Bounds on the magnetization curve of the spin-1 Heisenberg antiferromagnet on the ruby lattice, J = (1, 1/3)

Spins 1 sit on the infinite ruby lattice (3.4.6.4). Its 2D cell has six sites (A1 to A6), and A4(0,1) is A4 shifted by (0,1) cells. Each cell's twelve bonds form two symmetry classes:
class 1, J₁ = 1: A1–A3, A1–A6, A2–A4, A2–A5, A3–A6, A4–A5 (making triangles)
class 2, J₂ = 1/3: A1–A2, A1–A4(0,1), A2–A3(−1,0), A3–A5(0,1), A4–A6(−1,0), A5–A6 (making hexagons)
H = Σ J Sᵢ·Sⱼ − h Σ Sᶻᵢ counts each bond once, with ħ = 1. Bound the ground-state energy per site e at every h ≥ 0, and the field h* at which all spins become polarized.

Decimal bounds and ranges are rounded outwards (lower ends down, upper ends up). Gaps come from the rounded bounds.

Let c₁, c₂ be the mean of ⟨S·S⟩ over each class, and m that of ⟨Sᶻ⟩. Then e = c₁ + (1/3)c₂ − hm. A piece with total spin T has Tᶻ ≤ T, so any rising line under its levels, plotted against T, is an operator inequality in Tᶻ. Averaged over the piece's symmetry copies, it holds for these means in any state. S₁, S₂, … are a piece's spins as listed, and a sum of spins shares its letter with its quantum number.

The bond A1–A3 has levels −2, −1, 1 at T = 0, 1, 2, so c₁ ≥ max[−2, 2m − 2, 4m − 3].
The bond A1–A2 likewise gives c₂ ≥ max[−2, 2m − 2, 4m − 3].
(a) On the triangle {A1, A3, A6}, T = S₁+S₂+S₃ gives S₁·S₂ + S₁·S₃ + S₂·S₃ = (1/2)T(T+1) − 3. Its lowest level for each T is −3, −2, 0, 3 at T = 0, 1, 2, 3, and Tᶻ averages to 3m. So
  3c₁ ≥ max[−3, 3m − 3, 6m − 4, 9m − 6].
(b) On the 5-site piece {A1, A2, A4(0,1), A3, A6}, K = S₄+S₅, L = S₂+S₃+K and T = S₁+L give 2S₁·L + S₄·S₅ = T(T+1) − L(L+1) + (1/2)K(K+1) − 4. Its lowest level for each T is −6, −8, −9, −9, −1, 9 at T = 0, 1, 2, 3, 4, 5, and Tᶻ averages to 5m. So
  5c₁ + 4c₂ ≥ max[−9, 40m − 33, 50m − 41].

Minimizing e under these, with c₁ ≤ 1, c₂ ≤ 1 and |m| ≤ 1, gives a broken line:
h | optimal c₁, c₂ | optimal m | e ≥
0 to 7/12 | −1, −1 | 0 | −4/3
7/12 to 5/3 | −9/13, −18/13 | 4/13 | −15/13 − (4/13)h
5/3 to 8/3 | −2/3, −4/3 | 1/3 | −10/9 − (1/3)h
8/3 to 10/3 | −1/3, −1 | 1/2 | −2/3 − (1/2)h
10/3 to 13/3 | 0, −1/3 | 2/3 | −1/9 − (2/3)h
above 13/3 | 1, 1 | 1 | 4/3 − h
As e is concave in h, and its slope is at least −1, only the corners need proof, each by a positive combination of the inequalities. For example:
  h = 0: e = (7/12)c₁ + (1/12)(5c₁ + 4c₂) ≥ −7/12 − 3/4 = −4/3
  h = 8/3: e = (1/3)(c₂ − 2m) + (c₁ − 2m) ≥ −2/3 − 4/3 = −2
  h = 13/3: e = (1/3)(c₂ − 4m) + (c₁ − 3m) ≥ −1 − 2 = −3

Trial states give upper bounds. In the cone state the spins have azimuth 0° at A1, 180° at A2, 120° at A3, 300° at A4, 60° at A5, 240° at A6, advancing by 120° and 240° per cell along the axes, and one polar angle θ. So e ≤ −(5/6) sin²θ + (4/3) cos²θ − h cos θ, which is least at cos θ = (3/13)h, up to 1.
State 1 has each class-1 triangle at its lowest level with T = Tᶻ = 0: c₁ = −1, c₂ = 0 and m = 0, so e ≤ −1.
State 2 has each class-1 triangle at its lowest level with T = Tᶻ = 1, shared equally by its sites: c₁ = −2/3, c₂ = 1/9 and m = 1/3, so e ≤ −17/27 − (1/3)h.
State 3 has all spins up: c₁ = 1, c₂ = 1 and m = 1, so e ≤ 4/3 − h.

The pieces are added one at a time below. Gaps are relative to 1.000, the size of the trial energy at h = 0. The last column is what the inequalities allow once e is at most the trial energy, before that is rounded.
h | e ≥ from bonds | with (a) | with (b) | e ≤ | gap | m over its saturated value
0 | −2.667 | −1.667 | −1.334 | −1.000 (state 1) | 33% | ≤ 0.38
1 | −2.667 | −1.667 | −1.462 | −1.000 (state 1) | 46% | ≤ 0.58
2 | −2.667 | −1.778 | −1.778 | −1.296 (state 2) | 48% | ≤ 0.74
3 | −2.834 | −2.167 | −2.167 | −1.871 (cone) | 30% | 0.22 to 0.85
4 | −3.334 | −2.778 | −2.778 | −2.679 (cone) | 9.9% | 0.51 to 0.97

Above h = 13/3 the lower bound equals the polarized state's energy, so h* ≤ 13/3 < 4.334. The cone is lower than that state up to h = 13/3. So h* = 13/3 exactly.